Ising model on the square lattice: how to share the energy among clusters

The infinite square lattice consists of the integer points (x, y), with metric R² = x² + y². Each site has a spin σ = ±1, and H = Σ J σᵢσⱼ − Σ h σᵢ, counting each pair once, with couplings labelled by symmetry class.

class | R² | example | pairs per site
1 | 1 | (0,0) to (1,0) | 2
2 | 2 | (0,0) to (1,1) | 2
3 | 4 | (0,0) to (2,0) | 2
4 | 5 | (0,0) to (2,1) | 4

Bound the ground-state energy per site, E₀, for (J₁, J₂, J₃, J₄, h) = (5, 3, 2, 1, 8), (8, 7, 5, 3, 33) and (3, 2, 1, 1, 18).

With spatial averages M = ⟨σ⟩ and C = ⟨σᵢσⱼ⟩, the energy per site is E = 2J₁C₁ + 2J₂C₂ + 2J₃C₃ + 4J₄C₄ − hM. If a cluster's energy ε averages to E over its symmetry images, then E₀ ≥ min ε. Equal shares divide each coefficient by the number of such terms in the cluster. Optimized shares, from a linear program, move weight between terms that are congruent under the lattice's symmetries. Consistent marginals also allow differences of congruent products that are not in H, which average to zero too. Every bound is checked exactly on all states. The clusters need not be nested, and a site's letter also stands for its value.

sites | cluster | terms in M, C₁, C₂, C₃, C₄ | states up to symmetry
6 | a (0,0), b (1,0), c (2,0), d (0,1), e (1,1), f (2,1) | 6, 7, 4, 2, 2 | 24
9 | a (0,0), b (1,0), c (2,0), d (0,1), e (1,1), f (2,1), g (0,2), k (1,2), l (2,2) | 9, 12, 8, 6, 8 | 102
10 | a (0,−1), b (2,−1), c (0,0), d (1,0), e (2,0), f (0,1), g (1,1), k (2,1), l (0,2), m (2,2) | 10, 11, 8, 8, 10 | 288
12 | a (0,−1), b (1,−1), c (−1,0), d (0,0), e (1,0), f (2,0), g (−1,1), k (0,1), l (1,1), m (2,1), o (0,2), p (1,2) | 12, 16, 14, 8, 16 | 570

The 6-site cluster can be checked by hand. The table below lists its states up to symmetry, with their sums of the terms in M, C₁, C₂, C₃, C₄, and their energies.
For (5, 3, 2, 1, 8), equal shares for (M, C₁, C₂, C₃, C₄) are (−4/3, 10/7, 3/2, 2, 2), which gives ε₁ ≥ −46/7. Adding −(1/12)(a + c + d + f) + (1/6)(b + e) − (2/21)(ab + bc + de + ef) + (17/42)(ad + cf) − (3/7)be + (1/12)(abd + ade + bcf + cef) − (1/12)(abe + bce + bde + bef), which averages to 0, gives ε₁′ ≥ −16/3.
For (8, 7, 5, 3, 33), equal shares are (−11/2, 16/7, 7/2, 5, 6), which gives ε₂ ≥ −183/7. Adding −(17/16)(a + c + d + f) + (17/8)(b + e) − (23/56)(ab + bc + de + ef) + (61/56)(ad + cf) − (15/28)be + (13/16)(abd + ade + bcf + cef) − (13/16)(abe + bce + bde + bef), which averages to 0, gives ε₂′ ≥ −17.
For (3, 2, 1, 1, 18), equal shares are (−3, 6/7, 1, 1, 2), which gives ε₃ ≥ −66/7. Adding −(7/18)(a + c + d + f) + (7/9)(b + e) − (1/42)(ab + bc + de + ef) + (1/7)(ad + cf) − (4/21)be, which averages to 0, gives ε₃′ ≥ −70/9.

abcdef | sums of its terms | 42ε₁ | 3ε₁′ | 14ε₂ | 2ε₂′ | 7ε₃ | 9ε₃′
++++++ | 6, 7, 4, 2, 2 | 672 | 48 | 266 | 38 | −14 | −18
+++++− | 4, 3, 2, 0, 0 | 82 | 4 | −114 | −18 | −52 | −62
++++−+ | 4, 1, 0, 2, 2 | 172 | 16 | 32 | 8 | −36 | −56
++++−− | 2, 1, −2, 0, 0 | −178 | −12 | −220 | −33 | −50 | −70
+++−+− | 2, −1, 0, 2, −2 | −172 | −16 | −214 | −34 | −62 | −70
+++−−− | 0, 1, −4, 2, −2 | −192 | −16 | −192 | −34 | −36 | −48
++−++− | 2, 3, 0, −2, −2 | −268 | −16 | −366 | −34 | −66 | −70
++−+−+ | 2, −3, 2, 0, 0 | −166 | −10 | −152 | −20 | −46 | −64
++−+−− | 0, 1, 0, −2, −2 | −276 | −16 | −276 | −34 | −36 | −42
++−−++ | 2, −1, 0, −2, 2 | −172 | −16 | −158 | −26 | −34 | −34
++−−+− | 0, −1, −2, 0, 0 | −186 | −12 | −130 | −2 | −20 | −6
++−−−+ | 0, −3, 0, −2, 2 | −180 | −14 | −68 | −13 | −4 | −6
++−−−− | −2, 1, −2, 0, 0 | 46 | 4 | 88 | 13 | 34 | 52
+−++−+ | 2, −1, −4, 2, 2 | −88 | −8 | −74 | −34 | −34 | −70
+−++−− | 0, −1, −2, 0, 0 | −186 | −16 | −130 | −34 | −20 | −48
+−+−+− | 0, −7, 4, 2, −2 | −168 | −12 | −56 | −8 | −28 | −36
+−+−−− | −2, −1, 0, 2, −2 | 52 | 0 | 94 | 6 | 22 | 10
+−−+−− | −2, 3, 0, −2, −2 | −44 | −4 | −58 | −20 | 18 | 10
+−−−+− | −2, −3, 2, 0, 0 | 58 | 6 | 156 | 26 | 38 | 58
+−−−−+ | −2, −1, 0, −2, 2 | 52 | 0 | 150 | 14 | 50 | 46
+−−−−− | −4, 3, 2, 0, 0 | 530 | 36 | 502 | 68 | 116 | 140
−+−−+− | −2, −1, −4, 2, 2 | 136 | 16 | 234 | 70 | 50 | 94
−+−−−− | −4, 1, 0, 2, 2 | 620 | 48 | 648 | 100 | 132 | 188
−−−−−− | −6, 7, 4, 2, 2 | 1344 | 96 | 1190 | 170 | 238 | 306

For (5, 3, 2, 1, 8), take σ = −1 only where 6x − y ≡ 0, 1, 4, 5, 8, 11 mod 14 (14-site cell). Its moments (M, C₁, C₂, C₃, C₄) are (1/7, −1/7, 0, −5/7, 1/7), so E₀ ≤ −34/7. The table gives a lowest state of each cluster under equal shares, and its lower bounds. Gaps, in brackets, are relative to the ordering energy (a uniformly random configuration’s energy minus this one’s), 34/7. An entry “same” repeats the bound to its left.

sites | lowest state | equal | optimized | marginals
6 | ++−+−− | −46/7 (35%) | −92/17 (11%) | −16/3 (9.8%)
9 | ++−+−+−−+ | −47/9 (7.5%) | −34/7 | same
10 | +++−−+−+−+ | −347/55 (30%) | −36/7 (5.9%) | −56/11 (4.8%)
12 | +++−−++−−+++ | −158/21 (55%) | −34/7 | same

So E₀ = −34/7. On 6 sites equal shares pick ++−+−−, which, averaged over the cluster's symmetries, gives ⟨ad⟩ = 1 but ⟨ab⟩ = 0, although these are congruent. On 6 sites optimized shares still allow +++−−− (5/17), ++−++− (6/17), ++−+−− (2/17) and +−++−− (4/17), which give ⟨abe⟩ = 2/17 but ⟨abd⟩ = 6/17.

For (8, 7, 5, 3, 33), take σ = −1 only at (0,0), (0,1), (1,2), with periods (2,2), (2,−2) (8-site 2√2×2√2 cell). Its moments are (1/4, 0, 0, −1/2, 0), so E₀ ≤ −53/4. Gaps, in brackets, are relative to the ordering energy, 53/4.

sites | lowest state | equal | optimized | marginals
6 | ++−++− | −183/7 (97%) | −91/5 (37%) | −17 (28%)
9 | +++−−−+++ | −15 (13%) | −27/2 (1.9%) | −53/4
10 | +++−++−−++ | −2161/110 (48%) | −143/9 (20%) | same
12 | +++−−++−−+++ | −23 (74%) | −53/4 | same

So E₀ = −53/4. On 6 sites equal shares pick ++−++−, which gives ⟨b⟩ = 1 but ⟨a⟩ = 0.

For (3, 2, 1, 1, 18), take σ = −1 only at (0,0), with periods (2,0), (0,2) (4-site 2×2 cell). Its moments are (1/2, 0, 0, 1, 0), so E₀ ≤ −7. Gaps, in brackets, are relative to the ordering energy, 7.

sites | lowest state | equal | optimized | marginals
6 | ++−++− | −66/7 (35%) | −70/9 (11%) | same
9 | +++−+−+++ | −8 (14%) | −134/19 (0.75%) | −7
10 | +++−++−+++ | −114/11 (48%) | −22/3 (4.8%) | same
12 | ++++−++−−+++ | −9 (29%) | −7 | same

So E₀ = −7. On 9 sites optimized shares still allow +++++−+−+ (4/19), +++−+−+++ (2/19), +++−+−+−+ (4/19), ++−+−+−++ (6/19) and −+−+++−+− (3/19), which give ⟨abdf⟩ = −1/19 but ⟨abeg⟩ = 7/19.

The linear programs for the two largest clusters took 0.2 s on 10 sites and 0.4 s on 12 sites.